Whole electrons as constraints: the cyanomethyl cation (H₂CCN⁺) as the C2–N bond stretches, (6e, 6o)

The model geometry is planar C2v, with these bond lengths in Å: C1–C2 1.37; C2–N 1.18; C1–H1, C1–H2 1.10. Angles: C1–C2–N 180°, H1–C1–C2 120°. From there C2–N is set to r = 1.18, 2.4, 3 and 3.8 Å, the pieces moving rigidly. At each point H is the Coulomb Hamiltonian of 6 electrons in the 6 active orbitals of a ¹A₁ CASSCF/def2-SVP solution, with 7 inner orbitals (6 a₁, 1 b₂) kept full. This finite model is defined by its integrals in double precision, and its lower bounds say nothing about the continuum.

The active orbitals are rotated to diagonalize their Löwdin population on one side of the bond, A (C1, C2, H1 and H2), assigned to A if that exceeds ½, and made natural within each side. At 3.8 Å, A has orbitals 1, 2 and 3 of these (C2v labels):
1 (a₁): on C2; C2 2p 50%, C2 2s 46%
2 (b₁): π(C1–C2); C2 2p 61%, C1 2p 39%
3 (b₂): C2 2p
4 (b₁): N 2pπ
5 (b₂): N 2p
6 (a₁): N 2p

E(r) is H's lowest singlet eigenvalue, in millihartree (mEh) from −130.957 hartree, and the stretching energy is E(3.8 Å) − E(1.18 Å). Do the density-matrix lower bounds share out fractions of an electron, and what does it buy to forbid that?

Energy bounds are rounded outwards (lower ones down, upper ones up). The gaps and percentages that follow come from the printed numbers.

⟨H⟩ is linear in the one- and two-electron density matrices (the moments), so its minimum under conditions that every state obeys is a lower bound, here certified in interval arithmetic. The minimizing moments are called the optimum. With annihilators a, occupations n = a†a and their total N, ⟨B†B⟩ ≥ 0 for any linear combination B of monomials aa (D), a†a† (Q) or a†a (G). For aaa (T1) or a†aa (T2), the three-electron terms cancel in ⟨B†B + BB†⟩ ≥ 0. The moments are spin-invariant, and obey the sum rules ⟨X(N − 6)⟩ = ⟨XS_z⟩ = 0 for X = 1 or a†a.

A count K, meaning a sum of occupations with integer coefficients, has integer eigenvalues, so ⟨(K − j)(K − j − 1)⟩ ≥ 0 for every whole j. This cut is linear in the moments. It says that if ⟨K⟩ has the fractional part f, then K's variance is at least f(1 − f), where G only asks for 0.

Full CI gives a numerically exact trial state Ψ, and a stretching energy of 292.103 mEh. Each lower bound below is followed by its gap to the trial energy, as a share of that. N_A counts the active electrons on A, and is listed by its mean and variance (rounded and uncertified). A ! marks a variance that no state could have.
r | E ≤ | N_A in Ψ | E ≥ by DQG | its N_A | E ≥ by DQG+T1+T2 | its N_A
1.18 Å | −0.357 | 3.007, 0.770 | −5.93 (1.9%) | 3.005, 0.736 | −1.323 (0.33%) | 3.006, 0.762
2.4 Å | 275.630 | 3.073, 0.102 | 263.16 (4.3%) | 3.123, 0.091 ! | 274.446 (0.41%) | 3.092, 0.099
3 Å | 288.697 | 3.016, 0.018 | 284.62 (1.4%) | 3.064, 0.020 ! | 288.355 (0.12%) | 3.033, 0.018 !
3.8 Å | 291.746 | 3.001, 0.001 | 290.180 (0.54%) | 3.057, 0.002 ! | 291.255 (0.17%) | 3.037, 0.002 !
So at 3.8 Å, DQG and DQG+T1+T2 share the charge between the sides as no state or mixture of states could.

At 3.8 Å, Ψ has the leading weights |111111⟩ 0.9987, |211110⟩ 0.0013 (digits are occupations), and the mean occupations 1.00, 1.00, 1.00, 1.00, 1.00, 1.00. The DQG optimum has 1.03, 1.03, 1.00, 0.97, 0.99, 0.98. A search over coefficients 0 and ±1 now adds, at first one at a time, cuts that are violated by over 0.001 (n with no arrow counts both spins). Each line describes the optimum under the cuts above it, only the first few are shown, and a sum marked ≈ was taken before rounding. From DQG, each line's cut is the best of up to six tried, except an opening one for N_A.

From DQG, where E ≥ 290.180:
K = N_A = n₁ + n₂ + n₃ has the mean 1.028 + 1.029 + 1.000 ≈ 3.057 and, from its terms' variances and covariances, the variance 0.027 + 0.028 + 0.000 + 2(−0.027 + 0.000 + 0.000) ≈ 0.002, below 0.057×0.943 = 0.054 (in Ψ, 3.001 and 0.001). Imposing ⟨(K − 3)(K − 4)⟩ ≥ 0 gives E ≥ 291.635, with 93% of the gap closed.
K = n₁↑ + n₅↑ + n₆↑ has the mean 1.500 and the variance 0.206, below 0.500×0.500 = 0.250 (in Ψ, 1.500 and 0.361). Imposing ⟨(K − 1)(K − 2)⟩ ≥ 0 gains next to nothing.

From DQG+T1+T2, where E ≥ 291.255:
K = N_A = n₁ + n₂ + n₃ has the mean 3.037 and the variance 0.002, below 0.037×0.963 = 0.036 (in Ψ, 3.001 and 0.001). Imposing ⟨(K − 3)(K − 4)⟩ ≥ 0 gives E ≥ 291.740, with 99% of the gap closed.

At 2.4 Å, the orbitals are 1 [on C2, a₁], 2 [π(C1–C2), b₁], 3 [C2 2p, b₂], 4 [N 2p, b₂], 5 [N 2pπ, b₁] and 6 [N 2p, a₁], with the first 3 on A. Ψ has the leading weights |111111⟩ 0.887, |211110⟩ 0.084, |011112⟩ 0.014, |210210⟩ 0.0041, and the mean occupations 1.07, 1.00, 1.00, 1.00, 1.00, 0.93. The DQG optimum has 1.13, 1.02, 0.98, 1.01, 0.99, 0.88.

From DQG, where E ≥ 263.16:
K = N_A = n₁ + n₂ + n₃ has the mean 3.123 and the variance 0.091, below 0.123×0.877 = 0.108 (in Ψ, 3.073 and 0.102). Imposing ⟨(K − 3)(K − 4)⟩ ≥ 0 gives E ≥ 263.42, with 2.1% of the gap closed.
K = n₂↑ + n₅↑ − n₄↓ has the mean 0.495 and the variance 0.224, below 0.495×0.505 = 0.250 (in Ψ, 0.499 and 0.319). Imposing ⟨K(K − 1)⟩ ≥ 0 gives E ≥ 263.49, with 2.6% of the gap closed so far.
K = n₁ + n₆ has the mean 2.0046 and the variance 0.0004, below 0.0046×0.9954 = 0.0046 (in Ψ, 2.0005 and 0.0017). Imposing ⟨(K − 2)(K − 3)⟩ ≥ 0 gives E ≥ 263.53, with 3.0% of the gap closed so far.

From DQG+T1+T2, where E ≥ 274.446:
K = n₃ + n₄ has the mean 1.9962 and the variance 0.0024, below 0.9962×0.0038 = 0.0038 (in Ψ, 1.9995 and 0.0017). Imposing ⟨(K − 1)(K − 2)⟩ ≥ 0 gives E ≥ 274.450, with 0.3% of the gap closed.

The lower bounds after up to 13 such cuts each (at most 12 a round), with the share of each gap that the cut for N_A alone closes, and that all of them close (– if the search found none violated by over 0.001 at the start, or there was no gap):
r | DQG and cuts | N_A alone | all cuts | DQG+T1+T2 and cuts | N_A alone | all cuts
1.18 Å | −5.89 (1.9%) | – | 0.7% | −1.323 (0.33%) | – | –
2.4 Å | 263.55 (4.1%) | 2.1% (E ≥ 263.42) | 3.1% | 274.450 (0.40%) | – | 0.3%
3 Å | 286.52 (0.75%) | 46% (E ≥ 286.50) | 47% | 288.530 (0.057%) | 51% (E ≥ 288.530) | 51%
3.8 Å | 291.636 (0.038%) | 93% (E ≥ 291.635) | 93% | 291.740 (0.0021%) | 99% (E ≥ 291.740) | 99%

At 3.8 Å, DQG with cuts (1.1 s, the whole search included) is tighter than DQG+T1+T2 without (0.4 s). In this orbital space the stretching energy is at least 290.180 − (−0.357) = 290.537 mEh by DQG, and at least 291.740 − (−0.357) = 292.097 by DQG+T1+T2 and cuts.